The first light-hole miniband of a GaAs/AlGaAs superlattice with five layers in 19.5 nm

At zero in-plane momentum, a light hole's envelope u(z) has H = −(d/dz) p (d/dz) + V, with p = (38.1/m) meV nm² for a relative mass m. These model layers repeat without end:

layer | material | d (nm) | V (meV) | m
1 | Al0.3Ga0.7As | 2.5 | 150 | 0.12
2 | GaAs | 5 | 0 | 0.09
3 | Al0.1Ga0.9As | 3.5 | 50 | 0.1
4 | Al0.3Ga0.7As | 3.5 | 150 | 0.12
5 | GaAs | 5 | 0 | 0.09

Enclose miniband 1 for all Bloch vectors, in meV.

All bounds are rounded outwards (lower ones down, upper ones up). Widths, gaps and percentages come from the printed bounds.

A free (Neumann) cut lets u jump, so it can only lower the levels. A hard (Dirichlet) one forces u = 0, and can only raise them. Neither leaves any dependence on the Bloch vector. Cutting all five interfaces leaves boxes with levels V + p(jπ/d)², from j = 0 if free and j = 1 if hard. Here p ≈ 317.5, 423.3, 381.0, 317.5, 423.3 and pπ²/d² ≈ 501.4, 167.1, 307.0, 255.8, 167.1. Rounded outwards, the free levels start 0, 0 and the hard ones 168, 168.

Cutting through the middles of layers 1 and 4 leaves two wells.

between layers | lowest free levels ≥ | lowest hard levels ≤
1 and 4 | 34.5, 109.5 | 46.3, 151.1
4 and 1 | 40.8 | 66.4

Sorted, these put miniband 1 in [34.5, 46.3] and miniband 2 above 40.8, which doesn't separate them.

Each level is certified by a count. A layer's solution with end values u and w gives ⟨H − E⟩ = a(u² + w²) − 2buw, where q = √(|E − V|/p), a = pq cot qd and b = pq/sin qd (hyperbolic if E < V). Adding these forms gives an exact Schur complement, a cyclic matrix in which neighbouring interfaces couple by −b (the last by +b if u is antiperiodic). So the levels below E number Σ ⌊qd/π⌋, over layers with E > V, plus that matrix's negative pivots (Wittrick–Williams).

By Floquet theory the bottom of miniband 1 is the first periodic level. At E = 36.5, with p and q unrounded in the later columns:

layer | E − V | q | qd | a | b
1 | −113.5 | 0.5979 | 1.495 | 209.95 | 89.67
2 | 36.5 | 0.2936 | 1.468 | 12.80 | 124.96
3 | −13.5 | 0.1882 | 0.659 | 124.17 | 101.36
4 | −113.5 | 0.5979 | 2.093 | 195.70 | 47.56
5 | 36.5 | 0.2936 | 1.468 | 12.80 | 124.96

From the interface before layer 1, the diagonal is 222.75, 222.75, 136.97, 319.87, 208.50 and the corner entry −124.96. These rounded entries have pivots 223, 187, 53.3, 127, 5.6, of the same signs as the exact ones, so the count is 0 + 0 = 0 and the bottom is above 36.5.

The top of miniband 1 is the first antiperiodic level. At E = 38.6:

layer | E − V | q | qd | a | b
1 | −111.4 | 0.5923 | 1.481 | 208.59 | 90.22
2 | 38.6 | 0.3020 | 1.510 | 7.81 | 128.07
3 | −11.4 | 0.1730 | 0.605 | 121.84 | 102.48
4 | −111.4 | 0.5923 | 2.073 | 194.11 | 48.07
5 | 38.6 | 0.3020 | 1.510 | 7.81 | 128.07

From the interface before layer 1, the diagonal is 216.40, 216.40, 129.65, 315.95, 201.92 and the corner entry 128.07. These rounded entries have pivots 216, 179, 37.9, 38.9, −7.1, of the same signs as the exact ones, so the count is 0 + 1 = 1 and the top is below 38.6.

Bisecting on the same count gives the levels for each choice of cut:

cut at | bottom ≥ | top ≤ | excess over the last row's width | time
every interface | 0 | 168 | 8385% | –
every barrier | 34.5 | 46.3 | 496% | 0.1 s
middle of layer 1 only | 34.9 | 45.1 | 415% | 69 ms on average
middle of layer 2 only | 32.4 | 51.1 | 844% | –
middle of layer 3 only | 28.9 | 45.6 | 743% | –
middle of layer 4 only | 36.58 | 38.59 | 1.5% | –
middle of layer 5 only | 35.73 | 39.97 | 114% | –
no cut | 36.59 | 38.57 | – | 55 ms

The free cut in layer 1 loses about 1.7 at the bottom. Adding γu² just after it and subtracting γu² just before it changes nothing in the uncut crystal, but makes the bound 36.01 at γ = 26, 36.59 at γ = 52 and 30.84 at γ = 100 meV nm. These γ are chosen from the uncut crystal's edge state, as about half, once and twice its p(du/dz)/u ≈ 52.3 there.

With no cut, the bottom is also at most 36.60 and the top at least 38.56, so the width lies in [1.96, 1.98]. Miniband 2 starts in [52.45, 52.46], so the gap above lies in [13.88, 13.90].